Nine spin-polarized electrons on Haldane's sphere at 2l = 17 with gate-screened repulsion

N = 9 spin-polarized electrons share the 18 orbitals of one Landau level on a sphere, a finite shell with l = 17/2. That is one flux quantum above the value 2l = 2 N − 2 of the composite-fermion liquid ν = 1/2 state. With n_m the number of pairs of angular momentum 2l − m (m odd), and Haldane's pseudopotentials V_m as coefficients,
H = 0.3771 n₁ + 0.2109 n₃ + 0.1559 n₅ + 0.128 n₇ + 0.1115 n₉ + 0.1012 n₁₁ + 0.0947 n₁₃ + 0.0909 n₁₅ + 0.0894 n₁₇.
These are the rounded values for 1/r − 1/√(r² + 100) (in units of e²/εℓ) in the n = 0 Landau level, with r the chord in magnetic lengths ℓ and radius √(17/2). There is no neutralizing background. Bound the ground-state energy E.

Bounds are rounded outwards (lower ones down, upper ones up), and the certificate's constant down. Gaps come from the printed numbers.

The 9 numbers n_m ≥ 0 sum to 36. Spread evenly over the pair states they give 7.001, the mean energy of all 48,620 states. The occupations 011110000001111100 of the L_z orbitals give E ≤ 6.482. An unrestricted determinant (0.2 s) gives E ≤ 6.421. The best vector in 1,667 occupation states (90 ms) gives E ≤ 6.228. Gaps to the best upper bound are given as shares of the 0.773 gained below that mean.

Minimizing ⟨H⟩ over mean n_m, under conditions that every state obeys, bounds E from below. The rank-k density multipole has the square G_k = 9 + 2 Σ R_k(m) n_m ≥ 0, where the 6j symbol in R_k(m) = 18(−1)^m{17/2 17/2 17−m; 17/2 17/2 k} makes it a polynomial in x = (17 − m)(18 − m)/161.5 − 1: R₁ = x, R₂ = (969 x² + 6 x − 323)/640.
With G₁ alone, the minimum 5.291 has n₅ ≈ 24.51 and n₇ ≈ 11.49, where R₁ ≈ −0.034, −0.319 and G₁ = 0. Dually, with rounded multipliers, every V_m ≥ 0.1592 + 0.0980 R₁, and Σ R_k n_m ≥ −4.5, so E ≥ 36·0.1592 − 4.5·0.0980 ≥ 5.290.
With G₁ and G₂ alone, the minimum 5.801 has n₃ ≈ 12.95, n₅ ≈ 15.18 and n₁₇ ≈ 7.87, where R₂ ≈ −0.365, −0.503, 1.000 and G₁ = G₂ = 0. Dually, again with rounded multipliers, every V_m ≥ 0.1852 + 0.1445 R₁ + 0.0486 R₂, so E ≥ 36·0.1852 − 4.5·0.1931 ≥ 5.798.
With G₁, …, G₃ alone, the minimum 5.931 has n₁ ≈ 0.0772, n₃ ≈ 20.09, n₉ ≈ 6.08 and n₁₁ ≈ 9.76, where R₃ ≈ −0.211, −0.402, 0.416, 0.110 and G₁ = G₂ = G₃ = 0.
With G₁, …, G₄ alone, the minimum 5.942 has n₁ ≈ 0.236, n₃ ≈ 19.68, n₉ ≈ 8.15, n₁₁ ≈ 7.22 and n₁₇ = 5/7, where R₄ ≈ −0.440, 0.031, −0.361, −0.385, 1.000 and G₁ = G₂ = G₃ = G₄ = 0.
Each row gives the bound, and the multipole that its minimum violates most, both from unrounded n_m.
conditions | E ≥ | gap | worst multipole | time
G_k, k ≤ 1 | 5.291 | 121% | G₂ = −24 | <1 ms
G_k, k ≤ 2 | 5.801 | 55% | G₁₁ = −20 | <1 ms
G_k, k ≤ 3 | 5.931 | 38% | G₉ = −7.9 | <1 ms
G_k, k ≤ 4 | 5.942 | 37% | G₉ = −6.1 | 1 ms
G_k, k ≤ 5 | 5.942 | 37% | G₉ = −6.1 | 1 ms
G_k, k ≤ 6 | 5.942 | 37% | G₉ = −6.1 | 1 ms
G_k, k ≤ 8 | 5.943 | 37% | G₉ = −4.6 | 2 ms
G_k, k ≤ 10 | 5.993 | 30% | G₁₁ = −2.5 | 2 ms
G_k, k ≤ 12 | 6.000 | 29% | all ≥ 0 | 3 ms
Onsager's choice, subtracting the potential's own multipole expansion, gives 4.738 (gap 193%).

A rounded certificate for the full linear program subtracts
0.1057 G₁ + 0.0561 G₂ + 0.0186 G₃ + 0.0026 G₈ + 0.0095 G₉ + 0.013 G₁₀ + 0.0025 G₁₁
from H, leaving the constant −1.87200 and pair energies ≥ 0.21859. So E ≥ 36·0.21859 − 1.87200 ≥ 5.997. The best trial state's excess of 0.231 over that sits, by unrounded values, in G₂ (26%), G₃ (25%), G₁ (14%), G₁₀ (13%), G₉ (10%) and G₈ (4%), with the other 8% in smaller terms. The unrounded certificate, which isn't printed, proves the stronger 6.000.

For cubic O, O†O + OO† has no three-body part, so it constrains the n_m too. Its positivity for O = a†a†a† (T1: 21 blocks up to 3×3, 30 ms) gives 6.129 (gap 13%). Adding O = a†a†a (T2: 25 blocks up to 9×9, 80 ms) gives 6.165 (gap 8.2%). In all, 6.165 ≤ E ≤ 6.228, with the lower bound from the run with T2, whose own certificate isn't printed.

The mean n_m at each optimum, and the structure factor from all the unrounded n_m (uncertified):
m | x | spread evenly | linear program | + T1, T2 | best trial
1 | 0.68 | 7.76 | 1.12 | 2.88 | 3.35
3 | 0.30 | 6.82 | 16.30 | 12.06 | 11.17
5 | −0.03 | 5.88 | 3.29 | 5.60 | 5.78
7 | −0.32 | 4.94 | 1.35 | 2.96 | 3.73
9 | −0.55 | 4.00 | 6.61 | 4.46 | 4.38
11 | −0.74 | 3.06 | 3.75 | 4.65 | 4.10
13 | −0.88 | 2.12 | 3.20 | 2.69 | 2.45
15 | −0.96 | 1.18 | 0 | 0.69 | 0.91
17 | −1.00 | 0.24 | 0.38 | 0.03 | 0.12
G_k/9 for k = 1, …, 12, linear program: 0, 0, 0, 0.58, 2.47, 1.72, 0.45, 0, 0, 0, 0, 1.09.
+ T1, T2: 0.00, 0.11, 0.28, 0.71, 1.88, 1.02, 0.63, 0.37, 0.22, 0.20, 0.32, 0.53.
Best trial: 0.03, 0.12, 0.34, 0.79, 1.59, 1.02, 0.63, 0.40, 0.27, 0.26, 0.37, 0.51.

Adding ⟨H⟩ ≤ 6.228 and extremizing each quantity proves that every ground state has 2.86 ≤ ⟨n₁⟩ ≤ 3.77, 9.61 ≤ ⟨n₃⟩ ≤ 12.24, 5.78 ≤ ⟨G₅⟩ ≤ 17.87 and G₁ ≤ 0.648. As L(L + 1) = 80.75 G₁, its angular momentum is L ≤ 13/2, out of a possible 81/2.